Bounds on the spin states of a linear bridge between formally t₂g³ and t₂g⁵ ions

The cluster has eight orbitals and 12 electrons, with model parameters in eV:
- ion A: orbitals xz, yz and xy at ε = −7.8; U = 5, J = 0.8
- ligand L: orbitals x and y at ε = 0; no interaction
- ion B: orbitals xz, yz and xy at ε = −13.5, with yz raised by 0.5; U = 5, J = 0.8
Each atom has Σ εᵢnᵢ + U Σ nᵢ↑nᵢ↓, plus Kanamori's (U − 5J/2)nᵢnⱼ − 2J Sᵢ·Sⱼ + J(c†ᵢ↑c†ᵢ↓cⱼ↓cⱼ↑ + h.c.) for each pair of its orbitals. The hopping −t Σσ (c†ᵢσ cⱼσ + h.c.) has t = 0.4 for A(xz)–L(x), A(yz)–L(y), B(xz)–L(x) and B(yz)–L(y).

E(S) is this finite model's lowest energy with total spin S, measured from −48.6 eV, the rounded minimum without hopping. Which spin is lowest, and how much of the Hilbert space does a proof need?

Bounds are rounded outwards (lower ones down, upper ones up, after a tiny safety margin that can shift even round values). Unless stated otherwise, differences and percentages come from the printed numbers, and those marked ≤ are rounded up.

Write n(s) for an atom with n electrons and spin s. The atomic multiplets used below are
- A: 2(1) at −13; 3(3/2) at −15.6; 3(1/2) at −13.2; 4(1) at −11.6; 5(1/2) at −5
- L: 0 for any filling
- B: 4(1) at −33.9; 4(0) at −32.546, −32.3 and −29.654; 5(1/2) at −33 and −32.5; 6(0) at −29

Sort the states of spin S into classes by the multiplet on each atom. If a state's parts have lengths xₖ, then ⟨H⟩ ≥ Σ fₖxₖ² − 2Σ τₖₗxₖxₗ, where fₖ is class k's atomic energy and τₖₗ, for l < k, is the norm of the hopping between two classes. So this comparison matrix's lowest eigenvalue bounds E(S) from below. H also conserves the parity of the electron count in each of {A(xz), L(x), B(xz)}, {A(yz), L(y), B(yz)}, A(xy) and B(xy), so each parity sector can have its own matrix, and E(S) is at least the least of their bounds. Numerically a lowest state lies in (odd, even, odd, even) for S = 1 and 2. There the matrix has 32 classes for S = 1 and eight classes for S = 2, of which the table lists the main ones.

class | A L B | f | τ to earlier rows, S = 1 | τ to earlier rows, S = 2 | x² at the bound, S = 1 | true weight
1 | 3(3/2) 4(0) 5(1/2) | 0 | – | – | 0.965 | 0.970
2 | 3(1/2) 4(0) 5(1/2) | 2.4 | – | no such state | 0.0009 | <10⁻⁵
3 | 4(1) 4(0) 4(1) | 3.1 | – | – | 0.0004 | 0.00005
4 | 3(3/2) 3(1/2) 6(0) | 4 | 0.400 to 1 | 0.400 to 1 | 0.010 | 0.010
5 | 4(1) 3(1/2) 5(1/2) | 4 | 0.566 to 1, 0.490 to 2, 0.400 to 3 | 0.566 to 1, 0.400 to 3 | 0.022 | 0.019
6 | 4(1) 4(0) 4(0) | 4.454 | 0.510 to 5 | no such state | 0.0003 | 0.00008
7 | 4(1) 3(1/2) 5(1/2) | 4.5 | 0.400 to 3, 0.174 to 6 | 0.400 to 3 | 0.00006 | <10⁻⁵
8 | 4(1) 4(0) 4(0) | 4.7 | 0.400 to 5, 0.400 to 7 | no such state | 0.0002 | 0.00005
9 | 2(1) 4(0) 6(0) | 6.6 | 0.462 to 4 | no such state | 0.00005 | 0.00005
10 | 4(1) 4(0) 4(0) | 7.346 | 0.246 to 5, 0.360 to 7 | no such state | 0.00003 | <10⁻⁵
11 | 4(1) 2(0) 6(0) | 8 | 0.566 to 4, 0.566 to 5, 0.566 to 7 | no such state | 0.0003 | 0.0002
12 | 4(1) 2(1) 6(0) | 8 | 0.231 to 4, 0.400 to 5, 0.400 to 7 | 0.400 to 4, 0.400 to 5, 0.400 to 7 | 0.0001 | 0.00003
13 | 5(1/2) 2(0) 5(1/2) | 10.6 | 0.490 to 5 | no such state | 0.00005 | <10⁻⁵
14 | 5(1/2) 2(1) 5(1/2) | 10.6 | 0.566 to 5 | 0.566 to 5 | 0.00007 | 0.00006
the rest | … | … | … | … | 0.00005 | <0.0001

With their entries unrounded, the whole matrices' lowest eigenvalues are at least −0.1264 and −0.1193. Next, keep all states below a cut in f. Alone they give an upper bound. Keeping their coupling to the rest, whose own block is replaced by floors from its comparison matrix, gives a lower bound. For S = 1 the cuts keep 3, 18, 114, 206 and 333 of 378 states. The last row is a verified diagonalization, and the others took 0.8 s in all.

method | E(1) | E(2)
classes by charge alone | ≥ −0.1630 | ≥ −0.1209
classes by multiplet | ≥ −0.1319 | ≥ −0.1224
classes by multiplet and parity | ≥ −0.1264 | ≥ −0.1193
cut at 1 eV | [−0.127, 0.001] | [−0.120, 0.001]
cut at 3 eV | [−0.127, 0.001] | [−0.120, 0.001]
cut at 6 eV | [−0.1212, −0.1173] | [−0.1184, −0.1170]
cut at 10 eV | [−0.1201, −0.1194] | [−0.1184, −0.1178]
cut at 16 eV | [−0.1201, −0.1200] | [−0.1184, −0.1183]
all states | [−0.12004, −0.12003] | [−0.11839, −0.11838]

For S = 1 the multiplet bound in the sector shown misses the last row's upper end by 0.00637 eV, or 5.3% of |E(1)|, which measures the gain from hopping. Making the true state's couplings between classes all negative accounts for <0.1% of the unrounded slack; that part is interference around loops of classes. Finer classes needn't help: for S = 2, splitting the charge classes by multiplet lowers the bound. The ground state is a triplet, as the same diagonalization puts the spins not shown at or above 2.188 eV, and the quintet is 1.64 to 1.66 meV higher. Given its upper bound, the rows down to classes by multiplet and parity already exclude the other spin shown.

With every hopping scaled, the bound by multiplet and parity and a numerical eigenvector give these brackets.

factor | E(1) | E(2) | width/|E(1)|
0.25 | [−0.00753, −0.00750] | [−0.00750, −0.00749] | ≤0.40%
0.5 | [−0.03038, −0.03000] | [−0.02996, −0.02989] | 1.3%
1.5 | [−0.306, −0.270] | [−0.2662, −0.2622] | 13%
2 | [−0.604, −0.480] | [−0.468, −0.456] | 26%